Kerr modes with hopping on a star with three arms

The a are boson annihilation operators, with no limit on the numbers n = a†a. Enclose the lowest eigenvalue E₀ of
  (a) H = −2a₁†a₁ − 2a₂†a₂ − 2a₃†a₃ − 2a₄†a₄ + a₁†²a₁² + a₂†²a₂² + a₃†²a₃² + a₄†²a₄² − (a₂†a₁ + a₃†a₁ + a₄†a₁ + 6a₁² + 8a₂² + 8a₃² + 8a₄² + h.c.)
  (b) H = 2a₁†a₁ + a₂†a₂ + a₃†a₃ + a₄†a₄ + 3a₁†²a₁² + 2a₂†²a₂² + 2a₃†²a₃² + 2a₄†²a₄² − (6a₂†a₁ + 6a₃†a₁ + 6a₄†a₁ + 12a₁² + 6a₂² + 6a₃² + 6a₄² + h.c.)
  (c) H = 2a₁†a₁ + 2a₂†a₂ + 2a₃†a₃ + 2a₄†a₄ + a₁†²a₁² + a₂†²a₂² + a₃†²a₃² + a₄†²a₄² − (2a₂†a₁ + 2a₃†a₁ + 2a₄†a₁ + 8a₁² + 8a₂² + 8a₃² + 8a₄² + h.c.)
  (d) H = −8a₁†a₁ + 4a₂†a₂ + 4a₃†a₃ + 4a₄†a₄ + a₁†²a₁² + a₂†²a₂² + a₃†²a₃² + a₄†²a₄² − (4a₂†a₁ + 4a₃†a₁ + 4a₄†a₁ + 2a₁² + 3a₂² + 3a₃² + 3a₄² + h.c.)

Bounds are rounded outwards (lower ones down, upper ones up). Percentages come from the rounded numbers as printed.

(a) With |A|² = A†A, put each term that changes the n's into a square:
  |a₁ − a₂|² = a₁†a₁ + a₂†a₂ − (a₂†a₁ + h.c.)
  |a₁ − a₃|² = a₁†a₁ + a₃†a₃ − (a₃†a₁ + h.c.)
  |a₁ − a₄|² = a₁†a₁ + a₄†a₄ − (a₄†a₁ + h.c.)
  (2/3)|−9 + a₁²|² = 54 + (2/3)a₁†²a₁² − (6a₁² + h.c.)
  (4/5)|−10 + a₂²|² = 80 + (4/5)a₂†²a₂² − (8a₂² + h.c.)
  (4/5)|−10 + a₃²|² = 80 + (4/5)a₃†²a₃² − (8a₃² + h.c.)
  (4/5)|−10 + a₄²|² = 80 + (4/5)a₄†²a₄² − (8a₄² + h.c.)
Since a†²a² = n(n − 1), what is left is −294 and a function of each whole number n:
  (1/3)n₁(n₁ − 1) − 5n₁ ≥ −64/3, at n₁ = 8
  (1/5)n₂(n₂ − 1) − 3n₂ ≥ −64/5, at n₂ = 8
  (1/5)n₃(n₃ − 1) − 3n₃ ≥ −64/5, at n₃ = 8
  (1/5)n₄(n₄ − 1) − 3n₄ ≥ −64/5, at n₄ = 8
The squares are nonnegative, so adding all this gives E₀ ≥ −5306/15 ≥ −353.7334.

For an upper bound, take coherent states with α = (3, 3, 3, 3), which replace each a and a† by its α. Then ⟨H⟩ = −2·9 − 2·9 − 2·9 − 2·9 + 81 + 81 + 81 + 81 − 2·9 − 2·9 − 2·9 − 12·9 − 16·9 − 16·9 − 16·9 = −342.

Hence −353.7334 ≤ E₀ ≤ −342, a gap of 3.4% of the trial energy's depth below the vacuum (at 0).

(b) Take
  (3/10)|4a₁ − 5a₂|² = (24/5)a₁†a₁ + (15/2)a₂†a₂ − (6a₂†a₁ + h.c.)
  (3/10)|4a₁ − 5a₃|² = (24/5)a₁†a₁ + (15/2)a₃†a₃ − (6a₃†a₁ + h.c.)
  (3/10)|4a₁ − 5a₄|² = (24/5)a₁†a₁ + (15/2)a₄†a₄ − (6a₄†a₁ + h.c.)
  2|−6 + a₁²|² = 72 + 2a₁†²a₁² − (12a₁² + h.c.)
  (6/5)|−5 + a₂²|² = 30 + (6/5)a₂†²a₂² − (6a₂² + h.c.)
  (6/5)|−5 + a₃²|² = 30 + (6/5)a₃†²a₃² − (6a₃² + h.c.)
  (6/5)|−5 + a₄²|² = 30 + (6/5)a₄†²a₄² − (6a₄² + h.c.)
What is left is −162 and
  n₁(n₁ − 1) − (62/5)n₁ ≥ −224/5, at n₁ = 7
  (4/5)n₂(n₂ − 1) − (13/2)n₂ ≥ −33/2, at n₂ = 5
  (4/5)n₃(n₃ − 1) − (13/2)n₃ ≥ −33/2, at n₃ = 5
  (4/5)n₄(n₄ − 1) − (13/2)n₄ ≥ −33/2, at n₄ = 5
So E₀ ≥ −2563/10 = −256.3.

For an upper bound, take coherent states with α = (2.5, 2, 2, 2). Then ⟨H⟩ = 2·6.25 + 4 + 4 + 4 + 3·39.0625 + 2·16 + 2·16 + 2·16 − 12·5 − 12·5 − 12·5 − 24·6.25 − 12·4 − 12·4 − 12·4 = −236.3125.

Hence −256.3 ≤ E₀ ≤ −236.3125, a gap of 8.5% of the trial energy's depth below the vacuum (at 0).

(c) Take
  2|a₁ − a₂|² = 2a₁†a₁ + 2a₂†a₂ − (2a₂†a₁ + h.c.)
  2|a₁ − a₃|² = 2a₁†a₁ + 2a₃†a₃ − (2a₃†a₁ + h.c.)
  2|a₁ − a₄|² = 2a₁†a₁ + 2a₄†a₄ − (2a₄†a₁ + h.c.)
  (4/5)|−10 + a₁²|² = 80 + (4/5)a₁†²a₁² − (8a₁² + h.c.)
  |−8 + a₂²|² = 64 + a₂†²a₂² − (8a₂² + h.c.)
  |−8 + a₃²|² = 64 + a₃†²a₃² − (8a₃² + h.c.)
  |−8 + a₄²|² = 64 + a₄†²a₄² − (8a₄² + h.c.)
What is left is −272 and
  (1/5)n₁(n₁ − 1) − 4n₁ ≥ −22, at n₁ = 10
  nothing on site 2
  nothing on site 3
  nothing on site 4
So E₀ ≥ −294.

For an upper bound, take coherent states with α = (3, 3, 3, 3). Then ⟨H⟩ = 2·9 + 2·9 + 2·9 + 2·9 + 81 + 81 + 81 + 81 − 4·9 − 4·9 − 4·9 − 16·9 − 16·9 − 16·9 − 16·9 = −288.

Hence −294 ≤ E₀ ≤ −288, a gap of 2.1% of the trial energy's depth below the vacuum (at 0).

(d) Take
  (2/3)|2a₁ − 3a₂|² = (8/3)a₁†a₁ + 6a₂†a₂ − (4a₂†a₁ + h.c.)
  (2/3)|2a₁ − 3a₃|² = (8/3)a₁†a₁ + 6a₃†a₃ − (4a₃†a₁ + h.c.)
  (2/3)|2a₁ − 3a₄|² = (8/3)a₁†a₁ + 6a₄†a₄ − (4a₄†a₁ + h.c.)
  (1/5)|−10 + a₁²|² = 20 + (1/5)a₁†²a₁² − (2a₁² + h.c.)
  (3/4)|−4 + a₂²|² = 12 + (3/4)a₂†²a₂² − (3a₂² + h.c.)
  (3/4)|−4 + a₃²|² = 12 + (3/4)a₃†²a₃² − (3a₃² + h.c.)
  (3/4)|−4 + a₄²|² = 12 + (3/4)a₄†²a₄² − (3a₄² + h.c.)
What is left is −56 and
  (4/5)n₁(n₁ − 1) − 16n₁ ≥ −88, at n₁ = 10
  (1/4)n₂(n₂ − 1) − 2n₂ ≥ −5, at n₂ = 4
  (1/4)n₃(n₃ − 1) − 2n₃ ≥ −5, at n₃ = 4
  (1/4)n₄(n₄ − 1) − 2n₄ ≥ −5, at n₄ = 4
So E₀ ≥ −159.

For an upper bound, take coherent states with α = (3, 2, 2, 2). Then ⟨H⟩ = −8·9 + 4·4 + 4·4 + 4·4 + 81 + 16 + 16 + 16 − 8·6 − 8·6 − 8·6 − 4·9 − 6·4 − 6·4 − 6·4 = −147.

Hence −159 ≤ E₀ ≤ −147, a gap of 8.2% of the trial energy's depth below the vacuum (at 0).